H₅⁴⁺ as an irregular planar cluster, lowest π state: a two-sided bound from Temple's inequality, with the next level bounded by Sturmians

An electron moves around these fixed nuclei, with positions (x, y, z) in bohr:
  1: charge 1 at (−1.3, 0.8, 0)
  2: charge 1 at (−1.1, −0.9, 0)
  3: charge 1 at (0.2, 0.6, 0)
  4: charge 1 at (0.5, −1, 0)
  5: charge 1 at (1.7, 0.4, 0)
E is the lowest level that is odd in z. In atomic units, without the constant repulsion between the nuclei, H = −∇²/2 + V, where V is the sum over the nuclei of −(charge)/(distance from the nucleus). The lowest such state is χ = z times a positive function, as it has no nodes beyond those that its symmetry forces. Since ∇²χ = 0, ∇²(χf) = χΔf, where Δf = ∇²f + 2∇χ·∇f/χ.
A variational calculation with many Gaussians gives E ≈ −1.7226 (computed). It guides the search, but the proof does not rely on it. The task is to bound E from both sides, without a basis set. Proved bounds are rounded outwards at each step, and the window comes from the printed bounds.

Let E₁ be the next level among states that are odd in z, as the lowest one is. On these states (H − E)(H − E₁) ≥ 0, as no level lies between. For a trial state with mean ⟨H⟩ < E₁ and variance σ² = ⟨H²⟩ − ⟨H⟩², that gives
  ⟨H⟩ − σ²/(E₁ − ⟨H⟩) ≤ E ≤ ⟨H⟩ (Temple's inequality).
E₁ may be replaced by a proved lower bound that is still above ⟨H⟩, but not by a variational estimate, which is too high. So first bound E₁ from below.

Let T = (k² − ∇²)/2. By the Birman–Schwinger principle, H has as many levels below −k²/2 as −kT⁻¹V has eigenvalues above k. For one nucleus of charge Z, that operator's eigenvalues are Z/n, and its eigenfunctions are the Sturmians of shell n, which are hydrogen-like orbitals that all have the exponent k. Keep the shells n ≤ N on each nucleus, and raise its other eigenvalues to Z/(N + 1). In the inner product ⟨f|T|g⟩, that gives
  −kT⁻¹V ≤ C + F,
where the number C is the sum of Z/(N + 1) over the nuclei, and F is the sum of Z(1/n − 1/(N + 1)) times the projection on each shell that is kept. F has finite rank, so its eigenvalues are those of a small matrix of the Sturmians' overlaps. These are polynomials times exponentials, such as (1 + kR) exp(−kR) for two 1s Sturmians a distance R apart. If C plus F's second largest eigenvalue on these states is at most k, then E₁ ≥ −k²/2. Here are the smallest such k, rounded up, as shells are added:
  N | size of the matrix | C | k | F's two largest eigenvalues | −k²/2, rounded down
  2 | 5 | 1.667 | 1.85 | 0.341, 0.177 | −1.72
  3 | 20 | 1.250 | 1.63 | 0.706, 0.377 | −1.33
At k = 1.63, the condition was verified in interval arithmetic, which proves E₁ ≥ −1.33.

Terms that are alike share a coefficient, and are written as sums:
  Σ is over all the nuclei
  Σ_A is over nucleus 1
  Σ_B is over nucleus 2
  Σ_C is over nucleus 3
  Σ_D is over nucleus 4
  Σ_F is over nucleus 5
  Σ_K is over the pair (1, 3), 1.5 apart
  Σ_L is over the pair (3, 5), 1.5 apart
  Σ_M is over the pair (2, 4), 1.6 apart
  Σ_N is over the pair (3, 4), 1.6 apart
  Σ_O is over the pair (1, 2), 1.7 apart
  Σ_P is over the pair (4, 5), 1.8 apart
Inside a sum, a is the electron's distance from the first nucleus and b from the second. So |∇a| = 1 and Δa = 4/a, and c = ∇a·∇b is the cosine of the angle between the directions to the two nuclei. Also r² = x² + y² + z².

Now take ψ = χP, with P a combination of Slater-like functions, so that Hψ = χ(VP − ΔP/2). The variance is the mean square of Hψ/ψ − ⟨H⟩, the deviation of the local energy. The tables of regions show where that is large, but do not steer the search. Each round scans a fixed list of functions, with exponents and constants sized from the variational calculation, skipping any that are nearly combinations of those in use. Of the candidates that do not raise ⟨H⟩ too far, it keeps the one that gives the least σ². The others shown are sampled afterwards, favouring a low σ² or ⟨H⟩ but leaving out near-ties with the one kept. These rounds are only computed, and the last state is then treated rigorously.

Using the computed E, draw an exponent at random near 0.9√(−2E), and round it. Start with equal orbitals on all the nuclei, P = Σ(exp(−1.7a)).
Then ⟨H⟩ ≈ −1.63 and σ² ≈ 0.37. Temple's correction is about 0.37/0.30 ≈ 1.2.

Round 1. The variance comes from these regions:
  region | probability | share of σ² | mean deviation there
  within 0.5 of nucleus 1 | under 0.5% | 12% | 3.0
  within 0.5 of nucleus 2 | under 0.5% | 12% | 2.9
  within 0.5 of nucleus 3 | 1% | 8% | 1.9
  within 0.5 of nucleus 4 | under 0.5% | 10% | 2.5
  within 0.5 of nucleus 5 | under 0.5% | 13% | 3.3
  in between | 97% | 45% | −0.05
  over 3 from every nucleus | 2% | under 0.5% | −0.13
Some of the candidates have these Laplacians:
  f = Σ_C(a exp(−1.7a)), Δf = Σ_C((4/a − 10.2 + 2.89a) exp(−1.7a)).
  f = Σ_B(exp(−3a)), Δf = Σ_B((9 − 12/a) exp(−3a)).
  f = Σ_L((b² − a²) exp(−3b)), Δf = Σ_L((12a²/b − 24b − 9a² + 12ac + 9b²) exp(−3b)).
  f = Σ_B(exp(−1.7a)/(5 + a)), Δf = Σ_B((−6.8/(a(5 + a)) + 2.89/(5 + a) − 4/(a(5 + a)²) + 3.4/(5 + a)² + 2/(5 + a)³) exp(−1.7a)).
  f = Σ_P(b exp(−1.7a)), Δf = Σ_P((4/b − 6.8b/a + 2.89b − 3.4c) exp(−1.7a)).
  f = exp(−1.7√(3 + r²)), Δf = (2.89r²/(3 + r²) + 1.7r²/((3 + r²)√(3 + r²)) − 8.5/√(3 + r²)) exp(−1.7√(3 + r²)).
With the coefficients that minimize σ² for each of the 90 candidates, the results include:
  function | its coefficient | ⟨H⟩ | σ²
  Σ_C(a exp(−1.7a)) | 3.8 | −1.6774 | 0.0689
  Σ_B(exp(−3a)) | −0.65 | −1.6377 | 0.321
  Σ_L((b² − a²) exp(−3b)) | 0.28 | −1.6462 | 0.306
  Σ_B(exp(−1.7a)/(5 + a)) | −1.6 | −1.6315 | 0.358
  Σ_P(b exp(−1.7a)) | 0.28 | −1.6345 | 0.349
  exp(−1.7√(3 + r²)) | 41 | −1.7176 | 0.0121
Keep exp(−1.7√(3 + r²)). Rounded, P = Σ(exp(−1.7a)) + 40 exp(−1.7√(3 + r²)).
Then ⟨H⟩ ≈ −1.718 and σ² ≈ 0.012. Temple's correction is about 0.012/0.39 ≈ 0.031.

Round 2. The variance comes from these regions:
  region | probability | share of σ² | mean deviation there
  within 0.5 of nucleus 1 | under 0.5% | 5% | 0.4
  within 0.5 of nucleus 2 | under 0.5% | 4% | 0.3
  within 0.5 of nucleus 3 | under 0.5% | 2% | −0.26
  within 0.5 of nucleus 4 | under 0.5% | 1% | −0.01
  within 0.5 of nucleus 5 | under 0.5% | 8% | 0.8
  in between | 96% | 78% | within ±0.005
  over 3 from every nucleus | 4% | 2% | 0.08
Some of the candidates have these Laplacians:
  f = Σ_P((b − a) exp(−1.7b)), Δf = Σ_P((−4/a + 4/b − 6.8(b − a)/b + 3.4(c − 1) + 2.89(b − a)) exp(−1.7b)).
  f = Σ_F(exp(−1.7a)/(5 + a)), Δf = Σ_F((−6.8/(a(5 + a)) + 2.89/(5 + a) − 4/(a(5 + a)²) + 3.4/(5 + a)² + 2/(5 + a)³) exp(−1.7a)).
  f = Σ_L(exp(−0.85a − 0.85b)/(a + b)), Δf = Σ_L((−3.4/(a(a + b)) − 3.4/(b(a + b)) + 1.445(1 + c)/(a + b) − 4/(a(a + b)²) − 4/(b(a + b)²) + 3.4(1 + c)/(a + b)² + 4(1 + c)/(a + b)³) exp(−0.85a − 0.85b)).
  f = exp(−1.7√(10 + r²)), Δf = (2.89r²/(10 + r²) + 1.7r²/((10 + r²)√(10 + r²)) − 8.5/√(10 + r²)) exp(−1.7√(10 + r²)).
  f = x² exp(−1.7√(3 + r²))/(3 + r²), Δf = (2/(3 + r²) − 15.3x²/((3 + r²)√(3 + r²)) − 18x²/(3 + r²)² + 2.89r²x²/(3 + r²)² + 8.5r²x²/((3 + r²)²√(3 + r²)) + 8r²x²/(3 + r²)³) exp(−1.7√(3 + r²)).
  f = Σ_D(exp(−1.7a)/(5 + a)), Δf = Σ_D((−6.8/(a(5 + a)) + 2.89/(5 + a) − 4/(a(5 + a)²) + 3.4/(5 + a)² + 2/(5 + a)³) exp(−1.7a)).
With the coefficients that minimize σ² for each of the 89 candidates, the results include:
  function | its coefficient | ⟨H⟩ | σ²
  Σ_P((b − a) exp(−1.7b)) | 0.23 | −1.7183 | 0.0104
  Σ_F(exp(−1.7a)/(5 + a)) | −1.6 | −1.7179 | 0.0113
  Σ_L(exp(−0.85a − 0.85b)/(a + b)) | 1.1 | −1.7177 | 0.0115
  exp(−1.7√(10 + r²)) | −54 | −1.7198 | 0.0106
  x² exp(−1.7√(3 + r²))/(3 + r²) | 17 | −1.7174 | 0.00997
  Σ_D(exp(−1.7a)/(5 + a)) | no gain (meaning under about 1%)
Keep x² exp(−1.7√(3 + r²))/(3 + r²). Rounded, P = Σ(exp(−1.7a)) + 40 exp(−1.7√(3 + r²)) + 17x² exp(−1.7√(3 + r²))/(3 + r²).
Then ⟨H⟩ ≈ −1.717 and σ² ≈ 0.010. Temple's correction is about 0.010/0.39 ≈ 0.026.

Round 3. The variance comes from these regions:
  region | probability | share of σ² | mean deviation there
  within 0.5 of nucleus 1 | under 0.5% | 5% | 0.4
  within 0.5 of nucleus 2 | under 0.5% | 3% | 0.23
  within 0.5 of nucleus 3 | under 0.5% | 3% | −0.32
  within 0.5 of nucleus 4 | under 0.5% | 2% | −0.05
  within 0.5 of nucleus 5 | under 0.5% | 8% | 0.7
  in between | 96% | 77% | within ±0.005
  over 3 from every nucleus | 4% | 2% | 0.07
Some of the candidates have these Laplacians:
  f = Σ_P(exp(−1.5a − 1.5b)), Δf = Σ_P((−6/a − 6/b + 4.5 + 4.5c) exp(−1.5a − 1.5b)).
  f = Σ_N(ab exp(−0.85a − 0.85b)), Δf = Σ_N((4a/b + 4b/a − 1.7a(3 + c) − 1.7b(3 + c) + 2c + 1.445ab(1 + c)) exp(−0.85a − 0.85b)).
  f = exp(−3√(3 + r²)), Δf = (9r²/(3 + r²) + 3r²/((3 + r²)√(3 + r²)) − 15/√(3 + r²)) exp(−3√(3 + r²)).
  f = Σ_K((a − b) exp(−1.7a)), Δf = Σ_K((4/a − 6.8(a − b)/a − 4/b + 3.4(c − 1) + 2.89(a − b)) exp(−1.7a)).
  f = Σ_A(a exp(−1.7a)), Δf = Σ_A((4/a − 10.2 + 2.89a) exp(−1.7a)).
With the coefficients that minimize σ² for each of the 88 candidates, the results include:
  function | its coefficient | ⟨H⟩ | σ²
  Σ_P(exp(−1.5a − 1.5b)) | 1.6 | −1.7177 | 0.00975
  exp(−1.7√(10 + r²)) | −80 | −1.7204 | 0.00723
  Σ_N(ab exp(−0.85a − 0.85b)) | −0.76 | −1.7200 | 0.00696
  exp(−3√(3 + r²)) | 110 | −1.7202 | 0.00664
  Σ_D(exp(−1.7a)/(5 + a)) | 1.1 | −1.7176 | 0.00973
  Σ_K((a − b) exp(−1.7a)) | 0.21 | −1.7178 | 0.00915
  Σ_A(a exp(−1.7a)) | no gain
Keep exp(−3√(3 + r²)). Rounded, P = Σ(exp(−1.7a)) + 40 exp(−1.7√(3 + r²)) + 20x² exp(−1.7√(3 + r²))/(3 + r²) + 100 exp(−3√(3 + r²)).
Then ⟨H⟩ ≈ −1.720 and σ² ≈ 0.0067. Temple's correction is about 0.0067/0.39 ≈ 0.017.

Round 4. The variance comes from these regions:
  region | probability | share of σ² | mean deviation there
  within 0.5 of nucleus 1 | under 0.5% | 4% | 0.24
  within 0.5 of nucleus 2 | under 0.5% | 3% | 0.11
  within 0.5 of nucleus 3 | under 0.5% | 5% | −0.29
  within 0.5 of nucleus 4 | under 0.5% | 2% | −0.13
  within 0.5 of nucleus 5 | under 0.5% | 8% | 0.5
  in between | 97% | 76% | within ±0.005
  over 3 from every nucleus | 3% | 2% | 0.06
Some of the candidates have these Laplacians:
  f = Σ_M(exp(−0.85a − 0.85b)), Δf = Σ_M((−3.4/a − 3.4/b + 1.445(1 + c)) exp(−0.85a − 0.85b)).
  f = Σ_L(a² exp(−1.7b)), Δf = Σ_L((10 − 6.8a²/b + 2.89a² − 6.8ac) exp(−1.7b)).
  f = Σ_K(exp(−1.7a)/(5 + b)), Δf = Σ_K((−6.8/(a(5 + b)) + 2.89/(5 + b) − 4/(b(5 + b)²) + 3.4c/(5 + b)² + 2/(5 + b)³) exp(−1.7a)).
  f = Σ_P(a² exp(−1.7b)), Δf = Σ_P((10 − 6.8a²/b + 2.89a² − 6.8ac) exp(−1.7b)).
  f = x² exp(−1.7√(10 + r²))/(10 + r²), Δf = (2/(10 + r²) − 15.3x²/((10 + r²)√(10 + r²)) − 18x²/(10 + r²)² + 2.89r²x²/(10 + r²)² + 8.5r²x²/((10 + r²)²√(10 + r²)) + 8r²x²/(10 + r²)³) exp(−1.7√(10 + r²)).
  f = Σ_M(exp(−1.5a − 1.5b)), Δf = Σ_M((−6/a − 6/b + 4.5 + 4.5c) exp(−1.5a − 1.5b)).
With the coefficients that minimize σ² for each of the 87 candidates, the results include:
  function | its coefficient | ⟨H⟩ | σ²
  Σ_M(exp(−0.85a − 0.85b)) | 1.6 | −1.7207 | 0.00522
  Σ_L(a² exp(−1.7b)) | −0.098 | −1.7208 | 0.00549
  Σ_L(exp(−0.85a − 0.85b)/(a + b)) | 0.65 | −1.7201 | 0.00643
  Σ_K(exp(−1.7a)/(5 + b)) | −0.82 | −1.7202 | 0.00655
  Σ_P(a² exp(−1.7b)) | −0.073 | −1.7207 | 0.00563
  x² exp(−1.7√(10 + r²))/(10 + r²) | −150 | −1.7209 | 0.00597
  Σ_M(exp(−1.5a − 1.5b)) | 2.4 | −1.7205 | 0.00583
Keep Σ_M(exp(−0.85a − 0.85b)). Rounded, P = Σ(exp(−1.7a)) + 40 exp(−1.7√(3 + r²)) + 30x² exp(−1.7√(3 + r²))/(3 + r²) + 130 exp(−3√(3 + r²)) + 2 Σ_M(exp(−0.85a − 0.85b)).
Then ⟨H⟩ ≈ −1.720 and σ² ≈ 0.0054. Temple's correction is about 0.0054/0.39 ≈ 0.014.

Round 5. The variance comes from these regions:
  region | probability | share of σ² | mean deviation there
  within 0.5 of nucleus 1 | under 0.5% | 3% | 0.11
  within 0.5 of nucleus 2 | under 0.5% | 8% | 0.34
  within 0.5 of nucleus 3 | under 0.5% | 10% | −0.38
  within 0.5 of nucleus 4 | under 0.5% | 2% | 0.08
  within 0.5 of nucleus 5 | under 0.5% | 6% | 0.4
  in between | 97% | 69% | within ±0.005
  over 3 from every nucleus | 3% | 2% | 0.05
Some of the candidates have these Laplacians:
  f = Σ_A(a² exp(−6a)), Δf = Σ_A((10 − 48a + 36a²) exp(−6a)).
  f = Σ_K(exp(−0.85a − 1.7b)), Δf = Σ_K((−3.4/a − 6.8/b + 0.7225(5 + 4c)) exp(−0.85a − 1.7b)).
  f = Σ_K(exp(−1.7a − 0.85b)), Δf = Σ_K((−6.8/a − 3.4/b + 0.7225(5 + 4c)) exp(−1.7a − 0.85b)).
  f = Σ_F(a exp(−1.7a)), Δf = Σ_F((4/a − 10.2 + 2.89a) exp(−1.7a)).
  f = Σ_L(exp(−1.36a − 0.34b)), Δf = Σ_L((−5.44/a − 1.36/b + 0.1156(17 + 8c)) exp(−1.36a − 0.34b)).
With the coefficients that minimize σ² for each of the 86 candidates, the results include:
  function | its coefficient | ⟨H⟩ | σ²
  Σ_A(a² exp(−6a)) | no gain
  Σ_K(exp(−0.85a − 1.7b)) | 2.9 | −1.7210 | 0.00332
  Σ_K(exp(−1.7a − 0.85b)) | 0.99 | −1.7208 | 0.00489
  Σ_F(a exp(−1.7a)) | −0.15 | −1.7208 | 0.00517
  Σ_L(exp(−1.36a − 0.34b)) | 1.6 | −1.7212 | 0.00345
  x² exp(−1.7√(10 + r²))/(10 + r²) | −170 | −1.7213 | 0.00457
Keep Σ_K(exp(−0.85a − 1.7b)). Rounded, P = Σ(exp(−1.7a)) + 50 exp(−1.7√(3 + r²)) + 40x² exp(−1.7√(3 + r²))/(3 + r²) + 130 exp(−3√(3 + r²)) + 3 Σ_M(exp(−0.85a − 0.85b)) + 3 Σ_K(exp(−0.85a − 1.7b)).
Then ⟨H⟩ ≈ −1.7210 and σ² ≈ 0.0034. Temple's correction is about 0.0034/0.39 ≈ 0.0087.

Round 6. The variance comes from these regions:
  region | probability | share of σ² | mean deviation there
  within 0.5 of nucleus 1 | under 0.5% | 2% | 0.05
  within 0.5 of nucleus 2 | under 0.5% | 6% | 0.23
  within 0.5 of nucleus 3 | under 0.5% | 4% | 0.02
  within 0.5 of nucleus 4 | under 0.5% | 2% | −0.02
  within 0.5 of nucleus 5 | under 0.5% | 4% | 0.10
  in between | 97% | 79% | within ±0.005
  over 3 from every nucleus | 3% | 3% | 0.05
Some of the candidates have these Laplacians:
  f = Σ_O((a² − b²) exp(−6a)), Δf = Σ_O((−48a + 24b²/a + 36a² − 36b² + 24bc) exp(−6a)).
  f = Σ_P((a + b) exp(−0.85a − 0.85b)), Δf = Σ_P((4/a − 3.4(a + b)/a + 4/b − 3.4(a + b)/b − 3.4(1 + c) + 1.445(1 + c)(a + b)) exp(−0.85a − 0.85b)).
  f = Σ_L(ab exp(−3a − 3b)), Δf = Σ_L((4a/b + 4b/a − 6a(3 + c) − 6b(3 + c) + 2c + 18ab(1 + c)) exp(−3a − 3b)).
With the coefficients that minimize σ² for each of the 85 candidates, the results include:
  function | its coefficient | ⟨H⟩ | σ²
  Σ_O((a² − b²) exp(−6a)) | 0.054 | −1.7211 | 0.00327
  Σ_P((a + b) exp(−0.85a − 0.85b)) | −0.32 | −1.7210 | 0.00318
  x² exp(−1.7√(10 + r²))/(10 + r²) | −240 | −1.7217 | 0.00253
  Σ_F(exp(−1.7a)/(5 + a)) | no gain
  Σ_L(ab exp(−3a − 3b)) | 38 | −1.7213 | 0.00268
Keep x² exp(−1.7√(10 + r²))/(10 + r²). Rounded, P = Σ(exp(−1.7a)) + 53 exp(−1.7√(3 + r²)) + 55x² exp(−1.7√(3 + r²))/(3 + r²) + 120 exp(−3√(3 + r²)) + 3 Σ_M(exp(−0.85a − 0.85b)) + 3 Σ_K(exp(−0.85a − 1.7b)) − 200x² exp(−1.7√(10 + r²))/(10 + r²).
Then ⟨H⟩ ≈ −1.7216 and σ² ≈ 0.0026. Temple's correction is about 0.0026/0.39 ≈ 0.0067.

Round 7. The variance comes from these regions:
  region | probability | share of σ² | mean deviation there
  within 0.5 of nucleus 1 | under 0.5% | 2% | 0.03
  within 0.5 of nucleus 2 | under 0.5% | 7% | 0.21
  within 0.5 of nucleus 3 | under 0.5% | 4% | −0.04
  within 0.5 of nucleus 4 | under 0.5% | 3% | −0.06
  within 0.5 of nucleus 5 | under 0.5% | 4% | 0.08
  in between | 97% | 78% | −0.001
  over 3 from every nucleus | 3% | 2% | 0.035
Some of the candidates have these Laplacians:
  f = Σ_M(exp(−1.7a − 0.85b)), Δf = Σ_M((−6.8/a − 3.4/b + 0.7225(5 + 4c)) exp(−1.7a − 0.85b)).
  f = Σ_L(exp(−1.7a − 0.85b)), Δf = Σ_L((−6.8/a − 3.4/b + 0.7225(5 + 4c)) exp(−1.7a − 0.85b)).
  f = Σ_A(a exp(−6a)), Δf = Σ_A((4/a − 36 + 36a) exp(−6a)).
With the coefficients that minimize σ² for each of the 84 candidates, the results include:
  function | its coefficient | ⟨H⟩ | σ²
  Σ_L(ab exp(−3a − 3b)) | 32 | −1.7218 | 0.00207
  Σ_M(exp(−1.7a − 0.85b)) | −1.1 | −1.7216 | 0.00240
  Σ_C(a exp(−1.7a)) | 0.75 | −1.7220 | 0.00229
  Σ_L(exp(−1.7a − 0.85b)) | 1.4 | −1.7218 | 0.00218
  Σ_A(a exp(−6a)) | no gain
Keep Σ_L(ab exp(−3a − 3b)). Rounded, P = Σ(exp(−1.7a)) + 56 exp(−1.7√(3 + r²)) + 50x² exp(−1.7√(3 + r²))/(3 + r²) + 120 exp(−3√(3 + r²)) + 3 Σ_M(exp(−0.85a − 0.85b)) + 3 Σ_K(exp(−0.85a − 1.7b)) − 200x² exp(−1.7√(10 + r²))/(10 + r²) + 30 Σ_L(ab exp(−3a − 3b)).
Then ⟨H⟩ ≈ −1.7217 and σ² ≈ 0.0021. Temple's correction is about 0.0021/0.39 ≈ 0.0054.
One more round still finds a gain, but only seven rounds were planned, so stop here.

For the last state kept, integration with interval arithmetic on boxes, with separate bounds at the nuclei and far away, gives −1.72219 ≤ ⟨H⟩ ≤ −1.72130 and σ² ≤ 0.00216. Temple's correction is at most 0.00216/0.391 ≤ 0.00553, which proves −1.72772 ≤ E ≤ −1.72130, a window of 0.0064.